Delsarte–Yudin and Cohn–Woo three-point bounds for 28 particles on the sphere S¹⁴ with the Gaussian core exp(−r²)

N = 28 classical particles lie on the unit sphere in ℝ¹⁵, and r is the chord between two. The energy E sums exp(−r²) over all 378 pairs, and E₀ is its minimum.

Bounds are rounded outwards (lower ones down, upper ones up). The percentages that pairs and triples leave or close come from the printed bounds.

With t = x·y = 1 − r²/2, a pair has f(t) = exp(2t − 2). The zonal polynomials of S¹⁴ are P₁ = t, P₂ = (15t² − 1)/14, P₃ = (17t³ − 3t)/14, P₄ = (323t⁴ − 102t² + 3)/224, … By the addition theorem, each structure factor S_k = 1 + (1/14) Σ_pairs P_k(t) is a sum of squares. For h = Σ c_k P_k,
E = 392 c₀ − 14 h(1) + Σ_pairs (f − h) + 14 Σ_(k≥1) c_k S_k,
so E₀ ≥ 392 c₀ − 14 h(1) if h ≤ f and c₁, c₂, … ≥ 0.

Where should h touch f? The uniform moments are ⟨t^j⟩ = 0, 1/15, 0, … If S₁ to S_m vanished, a particle's 27 partners would have Σ t^j = 28⟨t^j⟩ − 1 = −1, 13/15, −1, … up to j = m. Rule m, the Gauss or Radau quadrature for these sums, puts w partners at each root t of a polynomial. As f's derivatives are nonnegative, its Hermite interpolant there is an h ≤ f. Each has c_k ≥ 0, and proves E₀ ≥ 14 Σ w f. The last column is the rule's own 1 + Σ w P_(m+1)(t), which no real configuration can make negative. All entries are calculated from the unrounded t and w.
m | polynomial | t (w) | f(t) | lower bound | S_(m+1)
1 | 27t + 1 | −1/27 (27) | 0.1257 | 47.50 | −0.89
2 | (t + 1)(195t + 1) | −1 (0.87), −0.005 (26.13) | 0.01832, 0.1340 | 49.232 | 0.16
At m = 3, 90t² + 105t + 1 has a root outside (−1, 1). Rule 2 has S₄ = 2.2, S₅ = 0.13, S₆ = 1.8, S₇ = 0.14, S₈ = 1.9, and nothing negative up to k = 14, so by duality those degrees add nothing.

For an explicit h of degree 2, round the nodes to −1, 0, 0 (doubled where h is tangent). Calculated unrounded and shown to 5 decimals, f's divided differences are
order 0: 0.01832, 0.13534, 0.13534
order 1: 0.11702, 0.27067
order 2: 0.15365
h = 0.01832 + 0.11702(t + 1) + 0.15365(t + 1)t
= 0.13534 + 0.27067t + 0.15365t²
= 0.14558 + 0.27067 P₁ + 0.14341 P₂.
Here f − h = (t + 1)t² f⁽³⁾(ξ)/6 ≥ 0, h(1) = 0.55966 and E₀ ≥ 49.23.

Could real particles follow rule 2? Call its shells A, B. The polynomials ℓ_a = Σ ℓ_ak P_k that are 1 on shell a and 0 on the others are −0.0052 − 1.0052 P₁, 1.0052 + 1.0052 P₁. Sums of their products would be uniform averages, so a pair in shell c, at t, would carry 28 Σ ℓ_ak ℓ_bk P_k(t)/n_k − ℓ_a(1)δ_bc − ℓ_b(1)δ_ac triangles with the other sides a and b, where n_k = 1, 15 counts harmonics. The table uses the unrounded t and ℓ.
ab on c | Gram determinant | count
AA on A | −4 | 0.135
AB on A | −1.01 | −0.269
BB on A | −0.0001 | 26.403
AA on B | −1.01 | −0.009
AB on B | −0.0001 | 0.875
BB on B | 1 | 24.259
The count is negative for AB on A and AA on B. The count is positive, although a negative determinant forbids the triangle, for AA on A, BB on A and AB on B.

For three distinct particles x, y, z let u = x·y, v = x·z, p = y·z − uv and q = (1 − u²)(1 − v²). The zonal polynomials of the azimuths about x become Q₀ = 1, Q₁ = p, Q₂ = (14p² − q)/13, Q₃ = (16p³ − 3pq)/13, Q₄ = (96p⁴ − 32p²q + q²)/65, Q₅ = (24p⁵ − 12p³q + pq²)/13, … Averaged over triples, M_k[i, j] = 26⟨u^i v^j Q_k⟩ + ⟨u^(i+j) (1 − u²)^k⟩ is positive semidefinite, by the same addition theorem, and the Gram determinant requires q ≥ p². A semidefinite program adds this up to total degree D, and interval arithmetic verifies its bound.
D | moments | nearest shells t (w) with w > 0.06, uncertified | lower bound | seconds
4 | 10 | −1 (0.9), −0.01 (26.1) | 49.247 | 0.1
6 | 22 | −0.98 (0.9), −0.04 (3.1), 0 (23) | 49.2738 | 0.2
8 | 40 | −1 (0.5), −0.97 (0.3), −0.36 (0.3), −0.002 (25.9) | 49.3006 | 0.2
10 | 66 | −1 (0.8), −0.25 (0.6), −0.0002 (25.5) | 49.3019 | 0.7
12 | 101 | −1 (0.8), −0.24 (0.7), 0 (25.5) | no gain | 1.6
14 | 146 | −1 (0.8), −0.24 (0.7), 0 (25.5) | no gain | 5.4

The best of 1000 numerical descents has, numerically, 2 kinds of site (22 + 6). Its pairs lie at t = −1 (×11), −1/2 (×6), 0 (×361), where f = 0.01832, 0.04979, 0.1353. Its verified energy gives 49.3019 ≤ E₀ ≤ 49.3563. Random positions average 58.393, so the correlation energy (the amount that the upper bound saves) is 9.037. Pairs alone leave 1.4% of the correlation energy. Triples close 12.1% of that at D = 4, 33.6% at D = 6, 55.2% at D = 8, 56.2% at D = 10, 56.2% at D = 12 and 56.2% at D = 14, leaving 0.60%.

At D = 8 the gain over pairs (uncertified) falls to 92% without M₀, 14% without M₁ and 10% without M₂. It stays above 95% without any one of q ≥ p², M₃ and M₄. At D = 10, S₁ to S₄ are 0, 0.014, 0.18, 2.2 in the relaxed optimum (where 0 means under 10⁻⁴) and 0, 0.028, 0.20, 2.1 in the trial. On the trial, the certificate's slack comes from M₂ (93%) and smaller terms (7%).